The lowest D level of four bosons on a centre of charge 10, by projecting the repulsion

Four identical spinless bosons of unit mass and charge −1 move around a fixed charge Z = 10. In the continuum and in atomic units, H = Σᵢ(pᵢ²/2 − 10/rᵢ) + Σᵢ<ⱼ 1/rᵢⱼ. The sector D has L = 2 and even parity, with multiplets at E₁ ≤ E₂ ≤ …. Enclose E₁.

Bounds and ranges are rounded outwards (lower ends down, upper ends up), with the blocks' levels rounded down. The shares kept and each step's gap come from the printed numbers.

Without repulsion the orbitals lie at −50/n², and D begins with 1s³3d at −155.556; 1s³4d at −153.125. So E₁ ≥ −155.556. As Z → ∞ the lowest level becomes 1s³3d. The hydrogenic Slater integrals of 1s³3d, in units of Z, are F⁰ = 5/8 for 1s²; F⁰ = 1819/16384, G² = 81/65536 for 1s3d.

For a projector P on pair functions, Cauchy–Schwarz gives 1/r₁₂ ≥ P(P r₁₂ P)⁻¹P (Bazley). With a single function this replaces ⟨1/r₁₂⟩ by 1/⟨r₁₂⟩. At Z = 10 the six pairs of 1s³3d D are:
pair | number | ⟨1/r₁₂⟩ | ⟨r₁₂⟩ | share kept
1s² S | 3 | F⁰ = 6.250 | 0.2188 | 73%
1s3d D | 3 | F⁰ + G²/5 = 1.113 | 1.061 | 85%
Summed over pairs, that keeps 16.5 of a repulsion of 22.1.

Let P cover all pairs from 1s, 3d, so that a boson outside this set feels no repulsion. Lower all omitted orbitals of each l to the first of them, written for instance ≥4d (Fox). This comparison Hamiltonian splits into blocks. The inner block, with all four in the set, has five states, starting at −139.014. The others have infinitely degenerate levels. Here are the lowest few, one for each symmetry of the core, which is named by its largest component:
1s³ S + ≥4d: −136.286 − 50/16 ≥ −139.411
1s² S + ≥2p, ≥2p: −95.429 − 50/4 − 50/4 ≥ −120.429
The first undercuts −139.014, so E₁ ≥ −139.411.

Next we add hydrogenic shells or compact orbitals r^(l+j) exp(−20r), j = 0, 1, …, whose one-boson levels are also replaced by lower bounds. Compact (1,1) means one s and one p in all. At each step E₁ lies above the lesser of the two block columns, and below full CI in the same orbitals, all verified in interval arithmetic. Gaps are relative to 20.803, the best CI energy's rise above −155.556, and times leave out the integrals and the other moves.
step | added | states | inner block's lowest level | lowest other block | CI | gap | seconds | other moves tried, and their gaps
1 | 1s, 3d | 5 | −139.014 | S + ≥4d at −139.411 | −133.467 | 29% | 0.1 | –
2 | compact (1,1) | 23 | −136.299 | S + ≥4d at −136.692 | −133.772 | 14% | 0.06 | 4d: 25%
3 | compact (2,2,1) | 196 | −135.451 | S + ≥4d at −135.842 | −134.118 | 8.3% | 0.1 | 4d: 10%
4 | 4d | 411 | −135.493 | S + ≥5d at −134.717 | −134.588 | 4.4% | 0.2 | compact (3,3,2,1): 6.5%
5 | compact (3,3,2,1) | 2044 | −135.233 | S + ≥5d at −134.460 | −134.705 | 2.5% | 0.7 | 5d: 4.3%; 4f: 4.3%
6 | compact (5,4,3,2) | 7362 | −135.124 | S + ≥5d at −134.356 | −134.742 | 1.8% | 1.8 | 5d: 2.5%; 4f: 2.5%
7 | compact (7,6,5,4,3) | 66648 | −135.015 | S + ≥5d at −134.261 | −134.753 | 1.3% | 18 | 5d: 1.8%; 4f: 1.8%
Step 4 moves the limiting block's ≥4d to ≥5d, worth 50(1/16 − 1/25) = 1.13, and the bound, now set by the inner block, gains 0.349. Thus −135.015 ≤ E₁ ≤ −134.753, from step 7.

These diagnostics are uncertified, and use unrounded values. The last CI state's repulsion of 19.4 comes mainly from the pair symmetries below. The fourth column is the share that the projection misses in each step's own CI state. The last is how far the lowest inner level, whichever state that then is, falls if this symmetry's repulsion is dropped.
symmetry | pairs | repulsion | missed at steps 1–7 | fall
S | 3.00 | 17.1 | 27%, 6.6%, 3.1%, 3.1%, 2.2%, 1.8%, 1.2% | 17.7
D | 3.00 | 2.28 | 15%, 15%, 14%, 2.5%, 2.0%, 1.5%, 0.80% | 2.80
In all 0.23 is missed, 92% of it in S pairs, against a last gap of 0.262. Traces aside, the CI state (in brackets, the inner block's) has 2.999 (2.999) s and 1.000 (1.000) d bosons, and in unscreened orbitals it includes 76% (81%) 1s³3d and 23% (16%) 1s³4d.

The D continuum starts at the lowest S level of three bosons, which a separate calculation puts in [−132.06, −132.05]. So E₁ is bound by 2.69 to 2.97. With the inner block's next level in place of its lowest, the lower bound on E₂ first clears −134.753 at step 4, with −134.717, and reaches −134.261 at step 7, which proves E₂ − E₁ ≥ 0.492.

Beyond first order, Δ = E₁ + (14/9)Z² − 2.20881Z lies in [−1.548, −1.285]. Projection and CI at other charges give:
Z = 6 (1s, 3d–5d + 25 compact): E₁ in [−44.163, −44.049], Δ in [−1.416, −1.301]
Z = 18 (1s, 3d–4d + 25 compact): E₁ in [−466.089, −465.478], Δ in [−1.848, −1.236]